Ranking 5 shapes of H₅⁴⁺

Shape I: Sites 1–5 are fixed at (0,0,0), (1,0,0), (1,0,1), (1,1,1) and (2,1,1), in units of 2.8.
Shape II: Sites 1–5 are fixed at (0,0,0), (1,0,1), (1,2,1), (2,1,1) and (3,2,1), in units of 2.8/√2.
Shape III: Sites 1–5 are fixed at (0,2,0), (1,0,1), (1,2,1), (2,1,1) and (3,2,1), in units of 2.8/√2.
Shape IV: Sites 1–5 are fixed at (0,0,0), (0,1,0), (1,0,0), (1,1,0) and (1,1,1), in units of 2.8.
Shape V: Sites 1–5 are fixed at (0,1,1), (1,0,0), (2,1,1), (2,3,1) and (3,2,2), in units of 2.8/√3.
Each site holds a proton. An electron in ℝ³ has H = −½Δ − Σ Zᵢ/rᵢ in atomic units, Zᵢ being the 5 charges and rᵢ its distances to them. How do I, II, III, IV and V rank by the ground energy E, and by E + U with the nuclear repulsion U?

Bounds are rounded outwards (lower ones down, upper ones up). Differences and the percentage come from the printed bounds.

First, each one's point group, its repulsion, and the upper bound from an atomic orbital exp(−Zᵢrᵢ) on the best site:
I (C₂): U = 4/2.8 + 3/√15.68 + 2/√23.52 + 1/√47.04 is in [2.744381, 2.744382]. Site 3 feels the potential 2/2.8 + 2/3.96 ≈ 1.22, and gives E ≤ −1.70.
II (C₁): U = 4/2.8 + 2/√15.68 + 2/√23.52 + 1/5.6 + 1/√54.88 is in [2.659599, 2.659600]. Site 4 feels the potential 3/2.8 + 1/4.85 ≈ 1.28, and gives E ≤ −1.76.
III (C₁): U = 4/2.8 + 2/√15.68 + 2/√23.52 + 1/5.6 + 1/√39.2 is in [2.684331, 2.684332]. Site 4 is as in II.
IV (Cs): U = 5/2.8 + 4/√15.68 + 1/√23.52 is in [3.002063, 3.002064]. Site 4 feels the potential 3/2.8 + 1/3.96 ≈ 1.32, and gives E ≤ −1.80.
V (C₂): U = 4/2.8 + 2/√(31.36/3) + 1/√(62.72/3) + 2/√(86.24/3) + 1/5.6 is in [2.817460, 2.817461]. Site 3 feels the potential 2/2.8 + 2/3.23 ≈ 1.33, and gives E ≤ −1.81.

By Lieb's monotonicity theorem, E can't fall if none of the 10 distances shrinks.
E(IV) ≤ E(I): sending IV's sites 1–5 to I's 2, 1, 3, 4, 5 stretches R₂₄ from 2.8 to 4.85 and R₂₅ from 3.96 to 6.86.
E(IV) ≤ E(II): going from one to the other stretches R₁₃ from 2.8 to 4.85, R₁₄ from 3.96 to 4.85, R₁₅ from 4.85 to 7.41 and R₂₅ from 3.96 to 5.6.
E(IV) ≤ E(III): going from one to the other stretches R₁₂ from 2.8 to 4.85, R₁₄ from 3.96 to 4.85, R₁₅ from 4.85 to 6.26 and R₂₅ from 3.96 to 5.6.

Write E = −k²/2. Relative to −½Δ + k²/2, each k/rᵢ has the eigenvalue 1/n on the nth shell of Sturmians (hydrogen orbitals with exponent k) about its site. Raising these to 1/(N+1) past shell N can only strengthen the attraction, and dropping them only weaken it, so finite matrices enclose E (Birman–Schwinger). The table has these enclosures, and how many of the 10 pairs they order.
N | I | II | III | IV | V | by E | by E+U | time
2 | [−2.76, −1.11] | [−2.76, −1.08] | [−2.76, −1.09] | [−2.77, −1.20] | [−2.77, −1.13] | 0 | 0 | 0.1 s
4 | [−1.97, −1.65] | [−1.96, −1.60] | [−1.97, −1.64] | [−2.05, −1.84] | [−1.99, −1.69] | 0 | 0 | 0.2 s
6 | [−1.888, −1.825] | [−1.871, −1.791] | [−1.888, −1.822] | [−2.000, −1.955] | [−1.918, −1.861] | 4 | 6 | 0.4 s
9 | [−1.871, −1.853] | [−1.852, −1.830] | [−1.871, −1.851] | [−1.987, −1.973] | [−1.902, −1.885] | 8 | 9 | 4.0 s

N = 9 leaves open I/III, II/III in E, and II/III in E + U. The ground state is invariant under its point group, and the same shells give a floor ρ under the second invariant level. So an invariant Gaussian trial function with variance σ² has Temple's E ≥ ⟨H⟩ − σ²/(ρ − ⟨H⟩).
I: 295 functions (11 s) give E ≤ ⟨H⟩ ≤ −1.8642169 and σ² ≤ 2.12×10⁻⁵; with ρ = −1.53, E(I) ≥ −1.8642169 − 2.12×10⁻⁵/0.3342169 ≥ −1.864281.
II: 565 functions (16 s) give E ≤ ⟨H⟩ ≤ −1.843764 and σ² ≤ 3.55×10⁻⁵; with ρ = −1.63, E(II) ≥ −1.843764 − 3.55×10⁻⁵/0.213764 ≥ −1.84394.
III: 565 functions (15 s) give E ≤ ⟨H⟩ ≤ −1.863139 and σ² ≤ 3.41×10⁻⁵; with ρ = −1.64, E(III) ≥ −1.863139 − 3.41×10⁻⁵/0.223139 ≥ −1.86330.

With the best bounds above, the differences in E are V − IV in [0.071, 0.102], I − V in [0.020, 0.038], III − I in [0.00091, 0.00115] and II − III in [0.01919, 0.01954]. So IV < V < I < III < II. The widest enclosure is 13% of the least difference between IV and II, 0.12906. The single orbitals wrongly put II below I, III below I and V below IV. The differences in E + U are III − II in [0.00519, 0.00554], I − III in [0.05890, 0.05914], V − I in [0.035, 0.053] and IV − V in [0.082, 0.114]. So II < III < I < V < IV.